A particle in a wavy disc with the harmonics 1, 2 and 6

A hard wall follows (0.6ρ cos t, ρ sin t), with ρ = 1 + 0.15 cos t + 0.1 cos 2t + 0.02 cos 6t. Bound the lowest eigenvalue λ of the continuum −∇² inside.

Bounds, including those on the sums u and v, are rounded outwards (lower ones down, upper ones up). Percentages come from the printed bounds.

The area is 0.60987π, so Faber–Krahn gives λ ≥ 9.482. In polar coordinates, these two sums solve −∇²ψ = k²ψ exactly, for k = 3.12 and 3.19:

u = J₀(3.12r) + 0.37 J₁(3.12r) cos θ − 0.44 J₂(3.12r) cos 2θ − 0.17 J₃(3.12r) cos 3θ + 0.39 J₄(3.12r) cos 4θ − 0.5 J₅(3.12r) cos 5θ + 4 J₆(3.12r) cos 6θ
v = J₀(3.19r) + 0.37 J₁(3.19r) cos θ − 0.39 J₂(3.19r) cos 2θ − 0.15 J₃(3.19r) cos 3θ + 0.26 J₄(3.19r) cos 4θ − 0.6 J₅(3.19r) cos 5θ + 4.2 J₆(3.19r) cos 6θ

Along the part of the wall that symmetry doesn't repeat, with each term rounded to three decimals and left out if that gives zero:

t | r, θ | u on the wall | v on the wall
0° | 0.762, 0.0° | 0.014 + 0.194 − 0.188 − 0.033 + 0.024 − 0.008 + 0.013 = 0.016 | −0.013 + 0.190 − 0.170 − 0.031 + 0.017 − 0.010 + 0.015 = −0.002
15° | 0.782, 24.1° | −0.017 + 0.173 − 0.128 − 0.011 − 0.003 + 0.004 − 0.012 = 0.006 | −0.045 + 0.168 − 0.116 − 0.010 − 0.002 + 0.006 − 0.014 = −0.013
30° | 0.836, 43.9° | −0.101 + 0.125 − 0.008 + 0.027 − 0.033 + 0.009 − 0.002 = 0.017 | −0.128 + 0.120 − 0.007 + 0.025 − 0.024 + 0.012 − 0.003 = −0.005
45° | 0.912, 59.0° | −0.203 + 0.075 + 0.100 + 0.048 − 0.024 − 0.007 + 0.034 = 0.023 | −0.228 + 0.071 + 0.089 + 0.044 − 0.017 − 0.010 + 0.040 = −0.011
60° | 0.958, 70.9° | −0.256 + 0.042 + 0.168 + 0.044 + 0.012 − 0.021 + 0.019 = 0.008 | −0.278 + 0.039 + 0.149 + 0.040 + 0.009 − 0.028 + 0.022 = −0.047
75° | 0.932, 80.9° | −0.227 + 0.022 + 0.202 + 0.023 + 0.038 − 0.013 − 0.022 = 0.023 | −0.250 + 0.021 + 0.180 + 0.021 + 0.027 − 0.018 − 0.026 = −0.045
90° | 0.880, 90.0° | −0.162 + 0.208 + 0.039 − 0.028 = 0.057 | −0.188 + 0.186 + 0.028 − 0.033 = −0.007
105° | 0.856, 99.1° | −0.129 − 0.026 + 0.195 − 0.019 + 0.029 + 0.009 − 0.014 = 0.045 | −0.155 − 0.025 + 0.175 − 0.018 + 0.021 + 0.012 − 0.017 = −0.007
120° | 0.820, 109.1° | −0.077 − 0.058 + 0.157 − 0.033 + 0.007 + 0.011 + 0.008 = 0.015 | −0.105 − 0.056 + 0.141 − 0.030 + 0.005 + 0.014 + 0.010 = −0.021
135° | 0.737, 121.0° | 0.056 − 0.103 + 0.086 − 0.031 − 0.012 + 0.003 + 0.011 = 0.010 | 0.028 − 0.101 + 0.078 − 0.028 − 0.009 + 0.004 + 0.013 = −0.015
150° | 0.649, 136.1° | 0.209 − 0.153 − 0.006 − 0.015 − 0.014 − 0.003 − 0.001 = 0.017 | 0.183 − 0.152 − 0.006 − 0.014 − 0.010 − 0.004 − 0.001 = −0.004
165° | 0.598, 155.9° | 0.302 − 0.197 − 0.094 + 0.006 − 0.001 − 0.001 − 0.003 = 0.012 | 0.278 − 0.196 − 0.086 + 0.005 − 0.001 − 0.002 − 0.003 = −0.005
180° | 0.582, 180.0° | 0.331 − 0.215 − 0.136 + 0.017 + 0.009 + 0.002 + 0.003 = 0.011 | 0.307 − 0.215 − 0.125 + 0.016 + 0.007 + 0.003 + 0.003 = −0.004

A fine grid with a bound on the second derivative proves u ≥ 0.0054 and v ≤ −0.0016 on the whole wall. As v(0) = 1, a nodal domain of v lies inside, so λ ≤ 3.19² = 10.1761. If u were negative somewhere inside, that nodal domain would have the level 3.12², and so by Faber–Krahn an area of at least 0.5940π. For r ≤ 0.15, |Jₘ(x)| ≤ (x/2)ᵐ/m! gives u ≥ J₀(0.468) − 0.100 > 0. The remaining area 0.58737π is too small. So u is positive, and by Barta λ ≥ 3.12² = 9.7344. Linear programs for the coefficients, which must leave a margin for the gaps in the grid, give:

highest order | lower | upper | gap/upper | time
0 | 6.2 | 17.1 | 64% | 0.2 s
1 | 7.1 | 12.6 | 44% | 0.5 s
2 | 9.3 | 10.5 | 11% | 0.4 s
4 | 9.71 | 10.28 | 5.5% | 0.5 s
7 | 9.94 | 10.06 | 1.2% | 0.6 s
11 | 9.979 | 10.016 | 0.37% | 1.0 s
17 | 9.992 | 10.003 | 0.11% | 1.5 s

The best lower bound, 9.992, beats Faber–Krahn by 5.4%.